One qubit and two modes with longitudinal and transverse coupling

With Pauli matrices X, Y, Z and untruncated oscillators a and b, in units of a's quantum,
H = a†a + b†b + Z(a + a†) + 0.6X(b + b†).
Bound the ground energy E from below, by sums of squares and by constraints on the ground state's moments.

Bounds are rounded outwards (lower ones down, upper ones up). Gaps and percentages come from the printed numbers, unless stated otherwise.

H is real and commutes with X(−1)^(a†a) and Z(−1)^(b†b). A Ritz state with up to 12 quanta gives E ≤ −1.09904, which is S ≈ 1.10 below the uncoupled level at 0. Dropping the squares A†A with A = Z + a and A†A with A = 0.6X + b leaves −1.36, so E ≥ −1.3600, a gap of 0.24 S.

Any other squares A†A may be dropped too, if what remains acts on the qubit alone. Letting A combine a, a†, b, b† and qubit operators of the same symmetry gives no real gain. Further terms in A, the best pair first:
iYb and iYb†: −1.1311, 88% closed (in their place, the pair with iYa would reach about −1.1311).

Pruned and rounded, such a certificate is H = R + Σ Qᵢⱼvᵢ†vⱼ, with Q positive semidefinite and given by its lower triangle:
v = (Z, a, a†, iYb, iYb†),
Q = [1.05; 0.915, 0.958; 0.085, 0, 0.042; 0.41, 0, 0.199, 0.958; 0.19, 0.199, 0, 0, 0.042].
Expanding reproduces H's terms with oscillators, here up to adjoints:
Za: 0.915 + 0.085 = 1
Xb: 0.41 + 0.19 = 0.6
a†a: 0.958 + 0.042 = 1
b†b: 0.958 + 0.042 = 1
iYab: −0.199 + 0.199 = 0
What remains is R = −1.134, so E ≥ −1.134. This short version closes 87% of the first gap.

Allowing every A that is linear in the oscillators is the same as minimizing ⟨H⟩ over moments of degree 2 with all ⟨A†A⟩ ≥ 0, and gives −1.1311. An eigenstate also has ⟨[H, O]⟩ = 0, which that optimum violates. For example, with shares from unrounded bounds:
[H, Za] = −1 − Za − 1.2i(Yab + Yb†a) has the mean 0.14. Imposed alone, it closes 30% of what is left.
[H, Xb] = −0.6 − Xb + 2i(Yab + Ya†b) has the mean 0.038. Imposed alone, it closes under 1% of what is left.
A ground state has ⟨O†[H, O]⟩ ≥ 0 as well, since O cannot lower its energy. The cases that limit the fourth moments are
O = a²: ⟨2Za†²a + 2a†²a²⟩ ≤ 0.
O = ab: ⟨0.6Xa†b†a + Za†b†b + 2a†b†ab⟩ ≤ 0.
O = b²: ⟨1.2Xb†²b + 2b†²b²⟩ ≤ 0.

In the table O runs over the products whose commutator fits the degree, and ⟨Oᵢ†[H, Oⱼ]⟩ is a positive matrix.
constraints | moments | lower bound | gap/S | time
degree 2: squares | 8 | −1.1311 | 0.029 | 10 ms
and [H, O] | 8 | −1.1180 | 0.017 | 20 ms
and O†[H, O] | 8 | −1.1180 | 0.017 | 20 ms
degree 4: squares alone | 37 | −1.1311 | 0.029 | 40 ms
and O†[H, O] for O = a², ab, b² | 37 | −1.1022 | 0.0029 | 30 ms
and [H, O] | 37 | −1.1007 | 0.0015 | 30 ms
and O†[H, O] | 37 | −1.09916 | 1.1e-4 | 40 ms
Squares of degree 4 alone gain nothing, as their quartic terms cannot cancel. The solver's residuals are bounded with the ground state's ‖aᵏψ‖ ≤ 1 and ‖bᵏψ‖ ≤ 0.6ᵏ, which follow from taking those powers for O. Maximizing ⟨H⟩ under the last row's constraints gives E ≤ −1.09845 with no trial state.

With ⟨H⟩ held below the Ritz bound, the sixth row encloses these moments of the equal mixture of ground states:
moment | first row's optimum (uncertified) | proved
⟨Za⟩ | −0.904 | [−0.92, −0.88]
⟨Xb⟩ | −0.240 | [−0.20, −0.17]
⟨a²⟩ | 0.904 | [0.88, 0.92]
⟨a†a⟩ | 0.863 | [0.83, 0.90]
⟨b†b⟩ | 0.103 | [0.04, 0.07]